Three qubits on a triangle with ZZ coupling, and two modes with transverse coupling

With Pauli matrices X, Y, Z and untruncated oscillators a and b, in units of a's quantum,
H = 0.5(Z₁ + Z₂ + Z₃) + Z₁Z₂ + Z₁Z₃ + Z₂Z₃ + a†a + 2b†b + 0.3(X₁ − X₂ + X₃)(a + a†) + 0.3(X₁ + X₂ + X₃)(b + b†).
Bound the ground energy E from below, by sums of squares and by constraints on the ground state's moments.

Bounds are rounded outwards (lower ones down, upper ones up). Gaps and percentages come from the printed numbers, unless stated otherwise.

H is real and commutes with Z₁Z₂Z₃(−1)^(a†a + b†b) and the relabelling (3 → 1, 1 → 3). A Ritz state with up to 10 quanta gives E ≤ −1.8597536, which is S ≈ 0.360 below the uncoupled level at −1.500. Dropping the squares A†A with A = 0.3(X₁ − X₂ + X₃) + a and 2A†A with A = 0.15(X₁ + X₂ + X₃) + b leaves −0.405 + 0.5(Z₁ + Z₂ + Z₃) + 0.09(X₁X₂ + X₂X₃) + Z₁Z₂ + Z₁Z₃ + Z₂Z₃ − 0.27X₁X₃, so E ≥ −2.2332, a gap of 1.0 S.

Any other squares A†A may be dropped too, if what remains acts on the qubits alone. Letting A combine a, a†, b, b† and qubit operators of the same symmetry gives −1.9019, closing 89% of that gap. Further terms in A, the best pair first, with the runners-up in brackets:
Y₁Z₂Y₃a and Y₁Z₂Y₃a†: −1.8744, 96% closed (in their place, the pair with Z₁Z₂Z₃a would reach about −1.8747 and that with Y₁Y₃a −1.8816).
Z₁Z₃b and Z₁Z₃b†: −1.8678, 98% closed (in their place, the pair with Z₁Z₃a would reach about −1.8681 and that with Y₁Y₃b −1.8687).
Z₁Z₃a and Z₁Z₃a†: −1.8659, 98% closed (in their place, the pair with Y₁Y₃a would reach about −1.8664 and that with X₁Z₂X₃a −1.8665).

Allowing every A that is linear in the oscillators is the same as minimizing ⟨H⟩ over moments of degree 2 with all ⟨A†A⟩ ≥ 0, and gives −1.86053. An eigenstate also has ⟨[H, O]⟩ = 0, which that optimum violates. Of the most violated cases, these four gain most, with shares from unrounded bounds:
[H, Z₁X₂b] = −0.3Z₁ − 0.3iY₁X₂ − 0.3Z₁X₂X₃ + 2iY₂b − 2Z₁X₂b + iZ₁Y₂b + 2iZ₁Y₂Z₃b − 0.6i(Y₁X₂ab + Y₁X₂a†b + Y₁X₂b² + Y₁X₂b†b) has the mean 0.016. Imposed alone, it closes 22% of what is left.
[H, iZ₁Y₂b] = 0.3(Y₁Y₂ − Z₁Z₂) − 0.3iZ₁Y₂X₃ + 2X₂b + Z₁X₂b − 2iZ₁Y₂b + 2Z₁X₂Z₃b + 0.6(Y₁Y₂ab + Y₁Y₂a†b + Z₁Z₂ab + Z₁Z₂a†b + Y₁Y₂b² + Y₁Y₂b†b − Z₁Z₂b² − Z₁Z₂b†b) has the mean −0.017. Imposed alone, it closes 21% of what is left.
[H, X₁X₂b²] = −0.6(X₁b + X₂b) − 0.6X₁X₂X₃b − 4X₁X₂b² + i(X₁Y₂b² + Y₁X₂b²) + 2i(X₁Y₂Z₃b² + Y₁X₂Z₃b²) has the mean −0.045. Imposed alone, it closes 18% of what is left.
[H, X₁X₂ab] = −0.3(X₁a + X₂a − X₁b + X₂b) − 0.3(X₁X₂X₃a + X₁X₂X₃b) − 3X₁X₂ab + i(X₁Y₂ab + Y₁X₂ab) + 2i(X₁Y₂Z₃ab + Y₁X₂Z₃ab) has the mean −0.026. Imposed alone, it closes 11% of what is left.
A ground state has ⟨O†[H, O]⟩ ≥ 0 as well, since O cannot lower its energy. The cases that limit the fourth moments are
O = a²: ⟨0.6(X₁a†²a − X₂a†²a + X₃a†²a) + 2a†²a²⟩ ≤ 0.
O = ab: ⟨0.3(X₁a†b†a + X₂a†b†a + X₃a†b†a + X₁a†b†b − X₂a†b†b + X₃a†b†b) + 3a†b†ab⟩ ≤ 0.
O = b²: ⟨0.6(X₁b†²b + X₂b†²b + X₃b†²b) + 4b†²b²⟩ ≤ 0.

In the table O runs over the products whose commutator fits the degree, and ⟨Oᵢ†[H, Oⱼ]⟩ is a positive matrix. A row keeps the bound from a subset of its constraints if that came out higher.
constraints | moments | lower bound | gap/S | time
degree 2: squares | 161 | −1.86053 | 0.0022 | 70 ms
and [H, O] | 161 | −1.85989 | 3.8e-4 | 70 ms
and O†[H, O] | 161 | −1.85989* | 3.8e-4 | 0.5 s
degree 4: squares alone | 723 | −1.86053 | 0.0022 | 2 s
and O†[H, O] for O = a², ab, b² | 723 | −1.859765 | 3.2e-5 | 3 s
and [H, O] | 723 | −1.8597550 | 3.9e-6 | 2 s
and O†[H, O] | 723 | −1.8597550* | 3.9e-6 | 50 s
*Proved, but the solver was too inaccurate to tell whether these constraints give more.
Squares of degree 4 alone gain nothing, as their quartic terms cannot cancel. The solver's residuals are bounded with the ground state's ‖aᵏψ‖ ≤ 0.9ᵏ and ‖bᵏψ‖ ≤ 0.45ᵏ, which follow from taking those powers for O. Maximizing ⟨H⟩ under the last row's constraints gives E ≤ −1.845 with no trial state.

With ⟨H⟩ held below the Ritz bound, the sixth row encloses these moments of the equal mixture of ground states:
moment | first row's optimum (uncertified) | proved
⟨Z₁⟩ | −0.056 | [−0.0608, −0.0607]
⟨Z₂⟩ | −0.696 | [−0.6850, −0.6848]
⟨Z₁Z₂⟩ | −0.131 | [−0.1347, −0.1345]
⟨Z₁Z₃⟩ | −0.631 | [−0.6252, −0.6250]
⟨X₁a⟩ | −0.396 | [−0.3942, −0.3941]
⟨X₂a⟩ | 0.353 | [0.3575, 0.3576]
⟨X₁b⟩ | −0.135 | [−0.1314, −0.1313]
⟨X₂b⟩ | 0.003 | [0.0068, 0.0070]
⟨a²⟩ | 0.343 | [0.3437, 0.3438]